19 strictly correlated electrons in a harmonic dot

In the continuous plane, 19 electrons have the angle-averaged density ρ of oscillator orbitals of unit length. By radial nodes and angular momentum, the occupations are 1 in (0, 0), 2 in (0, 1), 1 in (1, 0), 2 in (0, 2), 2 in (1, 1), 2 in (0, 3), 1 in (2, 0), 2 in (1, 2), 2 in (0, 4), 2 in (2, 1) and 2 in (1, 3). Pairs at distance d repel with w = 1/d. V is the least mean repulsion of any plan, a joint distribution of the 19 positions with density ρ.

Bounds on V and on integrals are rounded outwards (lower ones down, upper ones up), and percentages come from the printed numbers unless stated otherwise. The tangent's constant term is rounded down.

For a closed-form bound, project each position stereographically to a unit vector X in three dimensions, with r = 1.6 on the equator. Then 1/d = cc′/|X − X′| for c² = 3.2/(2.56 + r²). By its tangent in |X − X′|² near 1.45², 1/|X − X′| is at least 0.7064 + 0.328 X·X′. The pair sums are squares of Σc and ΣcX less self-terms, and a mean square is at least the squared mean. With ∫ρc ≥ 14.22, ∫ρc² ≤ 11.22 and |∫ρcX| ≥ 0.63, this gives V ≥ ½[0.7064(14.22² − 11.22) + 0.328(0.63² − 11.22)] ≥ 65.6.

Upper bounds. The mean number N(r) within r is 1, 2, … at r = 0.557, 0.790, 0.979, 1.14, 1.29, 1.42, 1.55, 1.67, 1.80, 1.93, 2.06, 2.20, 2.33, 2.46, 2.60, 2.75, 2.92, 3.16. Cut ρ into 1900 thin annuli of equal weight, deal them into 100 equally likely configurations, optimize each one's angles and rotate it at random. Placing electrons at N(r) = t, 1 + t, 2 + t, … for 0 < t < 1 gives V ≤ 77.732, the zigzag t, 2 − t, 2 + t, 4 − t, 4 + t, … gives 77.658, and annealing the deal gives 77.572 (10 s).

Lower bounds. Suppose w ≥ g = u(r) + u(r′) + Σ_{l≤L} K_l(r, r′) cos lθ at all radii and mutual angles θ, where each kernel K_l is positive semidefinite. Summed over all pairs and self-pairs, its term is a sum of squared multipole moments, which average at least those of ρ (zero for l > 0). So V ≥ 18∫ρu + ½∬ρρK₀ − ½Σ∫ρK_l(r, r). A semidefinite program finds g in 20 radial splines, and interval arithmetic checks it everywhere, lowering it slightly where needed. Gaps to the best plan are relative to its repulsion:
L | unknowns | V ≥ | gap | time | g at r = r′ = 1.9
0 | 210 | 51.166 | 34% | 6 s | 0.263
1 | 420 | 66.290 | 15% | 6 s | 0.371 + 0.163 cos θ
2 | 630 | 72.379 | 6.7% | 9 s | 0.435 + 0.257 cos θ + 0.085 cos 2θ
3 | 840 | 75.177 | 3.1% | 11 s | 0.480 + 0.329 cos θ + 0.143 cos 2θ + 0.053 cos 3θ
4 | 1050 | 76.498 | 1.4% | 14 s | 0.511 + 0.374 cos θ + 0.180 cos 2θ + 0.083 cos 3θ + 0.029 cos 4θ
6 | 1470 | 77.389 | 0.24% | 19 s | 0.549 + 0.438 cos θ + 0.234 cos 2θ + 0.127 cos 3θ + 0.065 cos 4θ + 0.029 cos 5θ + 0.010 cos 6θ
8 | 1890 | 77.511 | 0.079% | 31 s | 0.563 + 0.462 cos θ + 0.254 cos 2θ + 0.144 cos 3θ + 0.080 cos 4θ + 0.041 cos 5θ + 0.019 cos 6θ + 0.007 cos 7θ + 0.002 cos 8θ
12 | 2730 | 77.512 | 0.077% | 46 s | 0.564 + 0.463 cos θ + 0.255 cos 2θ + 0.145 cos 3θ + 0.080 cos 4θ + 0.042 cos 5θ + 0.020 cos 6θ + 0.008 cos 7θ + 0.002 cos 8θ
Terms of g under 0.0005 in size are left out.

So 77.512 ≤ V ≤ 77.572. What follows is uncertified. In the best plan, multipole fluctuations account for 3% of the unrounded gap (l = 0), 8% (l = 1), 4% (l = 2), 5% (l = 3), 3% (l = 4), 3% (l = 5) and 2% (l = 6). The rest is any other l, w − g on the plan's pairs, and discretization.

The bound's derivative approximates the Kantorovich potential v = δV/δρ; a trap −v would balance the repulsion. The last three columns are averages over the best plan, for an electron at r and for the count within r:
r | N(r) | ρ | v − v(3.6) | r² × outward force | distance to nearest neighbour | count's variance
0.25 | 0.19 | 1.0 | 6.39 | 0.02 | 0.99 | 0.2
0.43 | 0.59 | 1.0 | 6.29 | 0.13 | 1.0 | 0.2
0.9 | 2.56 | 0.95 | 5.77 | 1.14 | 1.1 | 0.5
1.2 | 4.39 | 0.91 | 5.26 | 2.79 | 1.0 | 0.3
1.5 | 6.64 | 0.85 | 4.63 | 5.04 | 1.1 | 0.3
1.7 | 8.24 | 0.74 | 4.17 | 6.98 | 1.1 | 0.6
2 | 10.54 | 0.59 | 3.42 | 10.33 | 1.2 | 0.5
2.3 | 12.77 | 0.52 | 2.65 | 13.48 | 1.3 | 0.8
2.5 | 14.27 | 0.47 | 2.15 | 15.19 | 1.3 | 0.7
2.8 | 16.33 | 0.34 | 1.45 | 17.11 | 1.5 | 0.4
3.3 | 18.38 | 0.11 | 0.477 | 18.73 | 1.7 | 0.4
3.6 | 18.81 | 0.036 | 0 | 19.14 | 1.8 | 0.2

How closely the rounded series for g follow w at r = r′ = 1.9 (rounded and not yet lowered, they can slightly exceed it):
θ | w | L = 1 | L = 2 | L = 4 | L = 12
15° | 2.016 | 0.528 | 0.757 | 1.101 | 1.382
30° | 1.017 | 0.512 | 0.700 | 0.910 | 0.988
45° | 0.688 | 0.486 | 0.617 | 0.688 | 0.687
60° | 0.526 | 0.453 | 0.521 | 0.511 | 0.527
75° | 0.432 | 0.413 | 0.428 | 0.408 | 0.432
90° | 0.372 | 0.371 | 0.350 | 0.360 | 0.371
105° | 0.332 | 0.329 | 0.295 | 0.332 | 0.332
120° | 0.304 | 0.290 | 0.264 | 0.303 | 0.304
150° | 0.272 | 0.230 | 0.255 | 0.263 | 0.273
180° | 0.263 | 0.208 | 0.263 | 0.263 | 0.263

Each program's dual is a relaxed pair distribution. In any plan 19 + 2⟨Σ_{i<j} cos lθ⟩ is a mean square, but these distributions need to keep it nonnegative only for l ≤ L:
l | L = 1 | L = 2 | L = 4 | L = 12 | plan
1 | 0.1 | 0.2 | 0.1 | 0.1 | 0.1
2 | −315 | 0.4 | 1.1 | 0.6 | 0.5
3 | 71 | −300 | 0.6 | 3 | 4
4 | 337 | 88 | 4 | 1.6 | 1.4
5 | −65 | 47 | −251 | 0.7 | 1.6
6 | −271 | 296 | 105 | 22 | 23